A wire network of nine cells at flux 1/2 per square

· 1 2 · ·
3 3 2 2 4
5 6 2 7 8
· 6 9 · ·

Equal digits mark the unit squares of one cell, and thin wires follow the cells' outlines. With f = 1/2 flux quanta per square, bound the lowest eigenvalue λ of (−i d/ds − a)², where a is the vector potential along a wire and junctions are Kirchhoff. In a superconductor, λ sets the Little–Parks shift of Tc.

Bounds are rounded outwards (lower ones down, upper ones up). Percentages come from the printed bounds.

From the picture's lower left corner, the junctions are at A(2, 4), B(1, 3), C(2, 3), D(4, 3), E(0, 2), F(1, 2), G(2, 2), H(4, 2), I(5, 2), J(1, 1), K(2, 1), L(3, 1), M(4, 1), N(2, 0). A ring of length P whose flux is δ from an integer costs at least (2πδ/P)². Share out each wire's kinetic energy among rings:

cells enclosed | wires | P | flux | level | share | share×level ≥
1 | AB AC BC | 4 | 1/2 | π²/16 | 1/10 | 0.0616
4 | DH DI HI | 4 | 1/2 | π²/16 | 1/10 | 0.0616
7 | HL HM LM | 4 | 1/2 | π²/16 | 1/10 | 0.0616
8 | HI HM IM | 4 | 1/2 | π²/16 | 1/10 | 0.0616
9 | KL KN LN | 4 | 1/2 | π²/16 | 1/10 | 0.0616
1, 3 | AB AC BE CG EF FG | 8 | 3/2 | π²/64 | 1/10 | 0.0154
2, 7 | AC AD CG DH GK HM KL LM | 10 | 5/2 | π²/100 | 3/5 | 0.0592
3, 5 | BC BE CG EJ FG FJ | 8 | 3/2 | π²/64 | 3/10 | 0.0462
5, 6 | EF EJ FG GK JN KN | 8 | 3/2 | π²/64 | 3/10 | 0.0462
6, 9 | FG FJ GK JN KL LN | 8 | 3/2 | π²/64 | 1/10 | 0.0154
4, 7, 8 | DH DI HL IM LM | 8 | 3/2 | π²/64 | 1/10 | 0.0154
2, 3, 6, 9 | AC AD BC BE DH EF FJ HL JN LN | 16 | 9/2 | π²/256 | 1/5 | 0.0077
1, 2, 3, 4, 6, 9 | AB AD BE DI EF FJ HI HL JN LN | 18 | 11/2 | π²/324 | 1/5 | 0.0060

No wire's shares may exceed 1 in all, and each wire collects share×level from every ring through it. The phase θ is for later.

wire | cells beside it | ℓ | θ = 2πf∫x dy | share used | cost per probability
AB | 1 | 2 | −π | 2/5 | 0.0616 + 0.0154 + 0.0060 = 0.0830
AC | 1, 2 | 1 | −2π | 1 | 0.0616 + 0.0154 + 0.0592 + 0.0077 = 0.1439
AD | 2 | 3 | −3π | 1 | 0.0592 + 0.0077 + 0.0060 = 0.0729
BC | 1, 3 | 1 | 0 | 3/5 | 0.0616 + 0.0462 + 0.0077 = 0.1155
BE | 3 | 2 | 0 | 4/5 | 0.0154 + 0.0462 + 0.0077 + 0.0060 = 0.0753
CG | 2, 3 | 1 | −2π | 1 | 0.0154 + 0.0592 + 0.0462 = 0.1208
DH | 2, 4 | 1 | −4π | 1 | 0.0616 + 0.0592 + 0.0154 + 0.0077 = 0.1439
DI | 4 | 2 | −5π | 2/5 | 0.0616 + 0.0154 + 0.0060 = 0.0830
EF | 3, 5 | 1 | 0 | 4/5 | 0.0154 + 0.0462 + 0.0077 + 0.0060 = 0.0753
EJ | 5 | 2 | 0 | 3/5 | 0.0462 + 0.0462 = 0.0924
FG | 3, 6 | 1 | 0 | 4/5 | 0.0154 + 0.0462 + 0.0462 + 0.0154 = 0.1232
FJ | 5, 6 | 1 | −π | 4/5 | 0.0462 + 0.0154 + 0.0077 + 0.0060 = 0.0753
GK | 2, 6 | 1 | −2π | 1 | 0.0592 + 0.0462 + 0.0154 = 0.1208
HI | 4, 8 | 1 | 0 | 2/5 | 0.0616 + 0.0616 + 0.0060 = 0.1292
HL | 2, 7 | 2 | −3π | 3/5 | 0.0616 + 0.0154 + 0.0077 + 0.0060 = 0.0907
HM | 7, 8 | 1 | −4π | 4/5 | 0.0616 + 0.0616 + 0.0592 = 0.1824
IM | 8 | 2 | −5π | 1/5 | 0.0616 + 0.0154 = 0.0770
JN | 6 | 2 | −π | 4/5 | 0.0462 + 0.0154 + 0.0077 + 0.0060 = 0.0753
KL | 2, 9 | 1 | 0 | 4/5 | 0.0616 + 0.0592 + 0.0154 = 0.1362
KN | 6, 9 | 1 | −2π | 2/5 | 0.0616 + 0.0462 = 0.1078
LM | 7 | 1 | 0 | 4/5 | 0.0616 + 0.0592 + 0.0154 = 0.1362
LN | 9 | 2 | −3π | 3/5 | 0.0616 + 0.0154 + 0.0077 + 0.0060 = 0.0907

The cheapest wire bounds the whole, so λ ≥ 0.0729, set by AD. From above, London's trial state has constant modulus. If its phase winds (0, 2, 1, 1, 1, 1, 1, 0, 0) times around the cells, its loop currents 2πj obey Kirchhoff's equations, with lengths as resistances and winding − flux as the source:

4j₁ − j₂ − j₃ = −1/2
−j₁ + 10j₂ − j₃ − j₄ − j₆ − 2j₇ − j₉ = 2 − 2
−j₁ − j₂ + 6j₃ − j₅ − j₆ = 1 − 1
−j₂ + 4j₄ − j₈ = 1 − 1/2
−j₃ + 4j₅ − j₆ = 1 − 1/2
−j₂ − j₃ − j₅ + 6j₆ − j₉ = 1 − 1
−2j₂ + 4j₇ − j₈ = 1 − 1/2
−j₄ − j₇ + 4j₈ = −1/2
−j₂ − j₆ + 4j₉ = −1/2

Thus j ≈ (−0.1219, 0.0097, 0.0029, 0.1101, 0.1264, 0.0029, 0.1125, −0.0693, −0.1219), and Σj×(right side) ≈ 0.3311. Times 4π², over the total length 32, this gives λ ≤ 0.4085. The windings (0, 2, 1, 0, 1, 1, 0, 1, 1) give the next-lowest value, 0.4327.

Solving on each wire gives an exact count. The levels below k² number Σ⌊kℓ/π⌋ plus the negative pivots of the Hermitian matrix with diagonal Σ cot kℓ and off-diagonals −Σexp(iθ)/sin kℓ.

Here every kℓ is below π, so only the pivots count.

k | pivots, A to N | count
0.5387 | 2.17, 2.15, 2.87, 1.42, 2.05, 3.16, 1.95, 2.73, 1.76, 1.76, 2.84, 2.33, 1.61, 0.0040 | 0
0.5388 | 2.16, 2.15, 2.86, 1.41, 2.05, 3.16, 1.95, 2.73, 1.75, 1.76, 2.84, 2.32, 1.61, −0.0013 | 1

The count gives 0.29019 ≤ λ ≤ 0.29031. The rings reach 25% of that upper bound, and London's exceeds it by 41%.

The three methods at this and other fields:

flux f | rings' bound, best shares | λ | London's bound | windings
1/12 | 0.0305 | 0.0635 to 0.0636 | 0.0701 | (0, 1, 0, 0, 0, 0, 0, 0, 0)
1/6 | 0.0416 | 0.117 to 0.118 | 0.163 | (0, 1, 0, 0, 0, 1, 0, 0, 0)
1/4 | 0.0625 | 0.190 to 0.191 | 0.233 | (0, 1, 1, 0, 0, 1, 0, 0, 0)
1/3 | 0.0363 | 0.206 to 0.207 | 0.286 | (0, 2, 1, 0, 0, 1, 0, 0, 0)
5/12 | 0.0480 | 0.239 to 0.240 | 0.322 | (0, 2, 1, 0, 0, 1, 0, 1, 0)
1/2 | 0.0742 | 0.29019 to 0.29031 | 0.409 | (0, 2, 1, 1, 1, 1, 1, 0, 0)